A particle on an open chain of three sites with three leads

A particle hops with amplitude −1 along the bonds 1–2, 2–3, and along semi-infinite chains: two at site 1 and one at site 3. The graph's sites have energies ε, and the chains' sites 0. Is the bottom of the spectrum, E₀, a bound state below the band edge −2?
  (a) ε = (0, 0, −1)
  (b) ε = (0, 0, 0)
  (c) ε = (1, 3, 1)
  (d) ε = (0, 3, 3)

Bounds are rounded outwards (lower ones down, upper ones up). Percentages come from the rounded numbers as printed.

(a) No hopping is positive, so for any positive ψ, H minus the ratios Hψ/ψ is a sum of squares. The least ratio is therefore a lower bound, even if ψ is not normalizable. Let ψ change by a factor x with each step out along a chain, where the ratio is then −x − 1/x. With x = 7/12 and ψ = (9, 10, 14), Hψ on the graph is
  −10 − 21/2 = −41/2, −9 − 14 = −23, −14 − 10 − 49/6 = −193/6
The least ratio is −23/10 there and −193/84 outside, so E₀ ≥ −23/10 = −2.3.

For an upper bound, take x = 3/5 and ψ = (4, 5, 7). A chain at site i has the amplitudes ψᵢx, ψᵢx², …, which add ψᵢ²x²/(1 − x²) to the squared norm and −2ψᵢ²x/(1 − x²) to the energy. Over the chains Σψᵢ² = 81, so ⟨H⟩ = [−2(20 + 35) − 49 − 81·(15/8)]/[90 + 81·(9/16)] = −1658/723 ≤ −2.2932. As that is below −2, the particle binds.

Hence −2.3 ≤ E₀ ≤ −2.2932, a gap of 2.3% of the trial state's binding energy (2.2932 − 2 = 0.2932). Numerically (uncertified) E₀ ≈ −2.29522, so the lower bound has 70% of the slack.

(b) With x = 7/10 and ψ = (24, 17, 12), Hψ is
  −17 − 168/5 = −253/5, −24 − 12 = −36, −17 − 42/5 = −127/5
The least ratio is −36/17 there and −149/70 outside, so E₀ ≥ −149/70 ≥ −2.1286.

For an upper bound, take x = 5/7 and ψ = (4, 3, 2). Over the chains Σψᵢ² = 36, so ⟨H⟩ = [−2(12 + 6) − 36·(35/12)]/[29 + 36·(25/24)] = −282/133 ≤ −2.1203. As that is below −2, the particle binds.

Hence −2.1286 ≤ E₀ ≤ −2.1203, a gap of 6.9% of the trial state's binding energy (2.1203 − 2 = 0.1203). Numerically E₀ ≈ −2.12132, so the lower bound has 88% of the slack.

(c) With x = 1 and ψ = (3, 1, 1), Hψ is
  3 − 1 − 6 = −4, 3 − 3 − 1 = −1, 1 − 1 − 1 = −1
The least ratio is −4/3 there and −2 outside, so E₀ ≥ −2. So nothing binds below the band. Long waves on a chain approach −2, so E₀ = −2.

(d) With x = 9/10 and ψ = (19, 4, 1), Hψ is
  −4 − 171/5 = −191/5, 12 − 19 − 1 = −8, 3 − 4 − 9/10 = −19/10
The least ratio is −191/95 there and −181/90 outside, so E₀ ≥ −181/90 ≥ −2.0112.

For an upper bound, take x = 9/10 and ψ = (5, 1, 0). Over the chains Σψᵢ² = 50, so ⟨H⟩ = [−2(5) + 3 − 50·(180/19)]/[26 + 50·(81/19)] = −9133/4544 ≤ −2.0099. As that is below −2, the particle binds.

Hence −2.0112 ≤ E₀ ≤ −2.0099, a gap of 13% of the trial state's binding energy (2.0099 − 2 = 0.0099). Numerically E₀ ≈ −2.01097, so the upper bound has 82% of the slack.